Weighted clusters for the spin-1/2 XXZ model on the Lieb lattice, Δ = 1.5

Spins 1/2 sit on the infinite Lieb lattice (a square lattice with an extra site on every bond). Its 2D cell has three sites (A, B1, B2), and B1(0,1) is B1 shifted by (0,1) cells. Each cell's four bonds are equivalent, with J = 1: A–B1, A–B1(0,1), A–B2, A–B2(1,0).
H = Σ J (SˣᵢSˣⱼ + SʸᵢSʸⱼ + Δ SᶻᵢSᶻⱼ) counts each bond once, with Δ = 1.5 and ħ = 1. Bound the ground-state energy per site, e.

Bounds are rounded outwards (lower ones down, upper ones up). Unless stated otherwise, gaps and percentages come from the printed numbers.

Let t be the mean of ⟨SˣSˣ + SʸSʸ⟩ over the bonds and z that of ⟨SᶻSᶻ⟩ over the bonds. Then e = (4/3)t + 2z. One bond splits by its total Sᶻ, with levels −0.875, 0.125, 0.375. Term by term, e ≥ −(4/3) × 0.875 > −1.1667.

Any state bounds e from above. These repeat a unit along the given cell vectors, perhaps with commuting or disjoint gates on top, so that interval arithmetic can evaluate them on the infinite lattice.
optimized unit | repeated by | e ≤
three unentangled spins | (1,0) (0,1) | −0.5 + 10⁻⁶
three spins with 4 commuting gates exp(−iθSᶻSᶻ), one a bond, in local axes | (1,0) (0,1) | −0.5968
one 12-site cluster | (2,0) (1,−2) | −0.5781
one 12-site cluster joined by three 4-site gates | (2,0) (1,−2) | −0.6021

For Anderson's cluster bound, spread one cell's total couplings, 4 for t and 6 for z, over the matching terms in a cluster, to make an operator W. Averaged over its symmetry copies, ⟨W⟩ = 3e in the ground state, so e ≥ λ/3 for its lowest eigenvalue λ. The weights can be tuned, and other terms added with weights that cancel over equivalent places, since neither changes that average. These are six of 44 clusters tried with tuned weights, each the best trade-off of bound and simplicity in its size range, except III, picked as a weaker contrast:
I, A with its four neighbours: A, B1, B2, B1(0,1), B2(1,0)
II, A with its four neighbours and two further sites: A, B1, B1(0,1), B2, B2(1,0), A(1,0), A(−1,0)
III, an octagon: A, B1, A(0,−1), B2(0,−1), A(−1,−1), B1(−1,0), A(−1,0), B2
IV, A with its four neighbours and four further sites: A, B1, B2, B1(0,1), B2(1,0), A(1,0), A(−1,0), A(0,1), A(0,−1)
V, B1 with its two neighbours and nine further sites: B1, A(0,−1), A, B1(0,−1), B2(0,−1), B2(1,−1), B1(0,1), B2, B2(1,0), A(0,−2), A(1,−1), A(−1,−1)
VI, B1 with its two neighbours and ten further sites: B1, A(0,−1), A, B1(0,−1), B2(0,−1), B2(1,−1), B1(0,1), B2, B2(1,0), A(0,−2), A(1,−1), A(−1,−1), A(0,1)

The table has certified lower bounds on e, with the number of free weights in brackets. The gap is from a row's best bound to the best trial state's energy, relative to that energy's magnitude, 0.6021.
cluster | sites | bonds | equal weights | tuned weights | added pair terms | added four-site terms | gap | seconds
I | 5 | 4 | −0.6268 | none free | none free | none free | 4.1% | <0.1
II | 7 | 6 | −0.7093 | −0.6151 (4) | −0.6132 (6) | −0.6131 (14) | 1.8% | 0.4
III | 8 | 8 | −0.7173 | none free | none free | none free | 19% | 0.2
IV | 9 | 8 | −0.7282 | −0.6114 (2) | none free | none free | 1.5% | 0.7
V | 12 | 11 | −0.6814 | −0.6074 (14) | −0.6044 (54) | not run | 0.38% | 13
VI | 13 | 12 | −0.6973 | −0.6069 (16) | −0.6039 (68) | not run | 0.30% | 23
On VI, tuned weights close 95% of the gap from −0.6973 and added pair terms 3.2%. The 7 sites of II beat the 8 of III by 0.1042.

Number the sites of V from 1 to 12. Each row's terms share its weight evenly.
for | terms | equal weight | mean in a ground state of that W | tuned weight
t | 1–2 | 4/11 | −0.265 | 0.78
t | 1–3 | 4/11 | −0.124 | 0.24
t | 2–4 | 4/11 | −0.133 | 0.64
t | 2–5, 2–6 | 8/11 | −0.133 | 1.28
t | 3–7 | 4/11 | −0.185 | 0.21
t | 3–8, 3–9 | 8/11 | −0.185 | 0.43
t | 4–10 | 4/11 | −0.423 | 0.14
t | 5–12, 6–11 | 8/11 | −0.423 | 0.28
z | 1–2 | 6/11 | −0.202 | 1.25
z | 1–3 | 6/11 | −0.152 | 1
z | 2–4 | 6/11 | −0.115 | 1.17
z | 2–5, 2–6 | 12/11 | −0.115 | 2.33
z | 3–7 | 6/11 | −0.199 | 0.1
z | 3–8, 3–9 | 12/11 | −0.199 | 0.19
z | 4–10 | 6/11 | −0.236 | −0.01
z | 5–12, 6–11 | 12/11 | −0.236 | −0.03
Equal weights let t be −0.423 on 5–12 but −0.124 on the equivalent 1–3. Tuning gives these two terms the weights 0.14 and 0.24, and both means become −0.157 in a mixture of the tuned W's lowest states. For total Sᶻ = 0, 1, 2, 3, 4, W's lowest levels are −1.8119, −1.8222, −1.8225, −1.8171, −1.8075, and no other sector goes below the least of them. With these rounded weights, interval Cholesky factorization proves W ≥ −1.8226, so e ≥ −0.6076. The table's −0.6074 comes from a separate certificate, with the weights tuned to seven decimals.

That optimum still tells apart operators that the lattice makes equivalent. Added terms equalize the sets (a) and (b) in turn, each the best of up to four tried, using eight of the 40 further free weights.
set | added terms | mean just before its turn | weight
(a) | SˣSˣ + SʸSʸ on 1–11, 1–12 | −0.043 | −0.03
(a) | SˣSˣ + SʸSʸ on 2–8, 2–9 | −0.018 | 0.15
(a) | SˣSˣ + SʸSʸ on 3–5, 3–6 | −0.032 | −0.03
(a) | SˣSˣ + SʸSʸ on 4–11, 4–12 | −0.059 | −0.04
(a) | SˣSˣ + SʸSʸ on 5–10, 6–10 | −0.059 | −0.04
(a) | SˣSˣ + SʸSʸ on 8–12, 9–11 | −0.078 | −0.01
(b) | SˣSˣ + SʸSʸ on 1–10 | −0.040 | −0.02
(b) | SˣSˣ + SʸSʸ on 2–7 | −0.015 | 0.07
(b) | SˣSˣ + SʸSʸ on 3–4 | −0.034 | −0.02
(b) | SˣSˣ + SʸSʸ on 5–11, 6–12 | −0.048 | −0.03
The 16 earlier weights are now 0.77, 0.22, 0.72, 1.43, 0.11, 0.24, 0.17, 0.34, 1.4, 0.53, 1.31, 2.63, 0.08, 0.13, −0.03, −0.05. With this rounding, W ≥ −1.8189, so e ≥ −0.6063, a gain of 0.0013. With unrounded weights, the two steps bring 73% and 27% of the gain. The table's −0.6044 comes from a separate certificate, with all 54 free weights tuned to seven decimals.

The best lower bound is the table's entry for VI with added pair terms, whose certificate isn't printed. So −0.6039 ≤ e ≤ −0.6021. Quantum Monte Carlo on 972 sites at temperature 1/40 gives an uncertified −0.6029 ± 0.0001.

Retuning cluster V, without added terms, at other values of Δ gives these bounds, beside its uncertified means:
Δ | e ≥ | t | z
0 | −0.3918 | −0.29 | −0.06
0.5 | −0.4356 | −0.29 | −0.07
1 | −0.4920 | −0.25 | −0.12
2 | −0.7482 | −0.12 | −0.22
2.5 | −0.8990 | −0.10 | −0.23
3.5 | −1.2139 | −0.07 | −0.24
Used as a trial state at another Δ, the original ground state has energy e + ((4/3)z)(Δ − 1.5), which can't be below that row's bound. Since e ≤ −0.6021, Δ = 2 gives z ≥ (−0.7482 + 0.6021)/(2/3) ≥ −0.220 and Δ = 1 gives z ≤ (−0.4920 + 0.6021)/(−2/3) ≤ −0.165.